C–H stretches of 1-chloropropyne with 2 quanta

In 1-chloropropyne (SMILES CC#CCl), take 3 C–H bonds that share their C atom, and no other motion. With Δrᵢ a bond's extension and Morse parameters a = 1.95 Å⁻¹, let xᵢ = aᵢΔrᵢ ∈ ℝ, pᵢ = −i∂/∂xᵢ and yᵢ = 1 − exp(−xᵢ). Masses, angles and B3LYP/def2-SVP force constants, rounded, give in cm⁻¹

H = 68.9(p₁² + p₂² + p₃²) − 3.24(p₁p₂ + p₁p₃ + p₂p₃) + 34700(y₁² + y₂² + y₃²) + 420(y₁y₂ + y₁y₃ + y₂y₃).

With eigenvalues E₀ ≤ E₁ ≤ … counted by multiplicity, enclose the cluster E₄ to E₉, in which the bonds share 2 quanta. All claims are about this model, not about experiment.

Bounds, including derived ones and the highest Ritz value, are rounded outwards (lower ones down, upper ones up), and the fraction paid for each cross term is rounded up. Percentages come from the printed numbers.

Uncoupled, the Morse levels are 3092.462(v + ½) − 68.9(v + ½)². In products of those states the cluster's diagonal energies are 10360.8 for |200⟩, |020⟩, |002⟩; 10499.5 for |110⟩, |101⟩, |011⟩. Moving one quantum gives elements such as ⟨200|H|110⟩ = −34.4 and ⟨110|H|101⟩ = −25.2; for harmonic bonds 1 and 2 with a single quantum it would be −1.62·22.44 + 210/22.44 = −27.0, where 22.44 is √(34700/68.9). The eigenvalues of this block are the usual local-mode estimate, and are not bounds.

To count levels, pay for each cross term out of its two squares (2|ab| ≤ a² + b²). That leaves 0.952 of the pᵢ² terms and 0.986 of the yᵢ² terms, so H is at least a sum of Morse oscillators with levels 2996.134(v + ½) − 65.5928(v + ½)². It gives E₄ ≥ 10043.7, which is 275 too low. But it has just 10 states with at most 2 quanta, and the lowest of the others, |003⟩, proves E₁₀ ≥ 12646.2.

That is 2115 above the highest Ritz value in those 10 products, 10531.64, so Temple's inequality, with that Ritz vector's variance, gives E₉ ≥ 10526.68. For the other levels it would divide by spacings inside the cluster. Lehmann's method needs only the outer gap: if (H − λ)(H − 12646.2) is negative on a j-dimensional space, then E_(10−j) > λ. The table gives the distance between Lehmann's and Ritz's bounds before rounding, for three levels and for the widest in the cluster, which is also given relative to the cluster's spread of 212.

quanta in the basis | functions | E₀ | E₄ | E₉ | widest | widest/spread | time
≤ 2 | 10 | 0.068 | 8.7 | 4.9 | 8.7 | 4.1% | 40 ms
≤ 4 | 35 | 0.00061 | 1.3 | 0.64 | 1.3 | 0.61% | 60 ms
≤ 6 | 84 | 1.1×10⁻⁵ | 0.016 | 0.012 | 0.016 | 0.0075% | 200 ms
≤ 8 | 165 | 6.3×10⁻⁷ | 0.00047 | 0.00031 | 0.00047 | 0.00022% | 500 ms

The best enclosures are 4586.64298 ≤ E₀ ≤ 4586.64299 and the following. The last column is the Ritz state's weight on products with all quanta in one bond, uncertified.

level | enclosure | block's eigenvalue | which is | weight
E₄ | [10318.3195, 10318.3201] | 10321.56 | too high | 0.77
E₅, E₆ | [10352.5315, 10352.5320] | 10355.00 | too high | 0.96
E₇ | [10484.0527, 10484.0532] | 10486.12 | too high | 0.23
E₈, E₉ | [10529.8347, 10529.8351] | 10531.62 | too high | 0.04

The same calculation encloses the lower clusters. The lowest 3 levels of a cluster span [76.642, 76.643] with 1 quantum and [34.211, 34.213] with 2. So for these C–H bonds the span provably shrinks from 1 to 2 quanta.

Gaps and ratios use the printed bounds unless stated. Intermediate decimals and uncertified values are each rounded from full precision.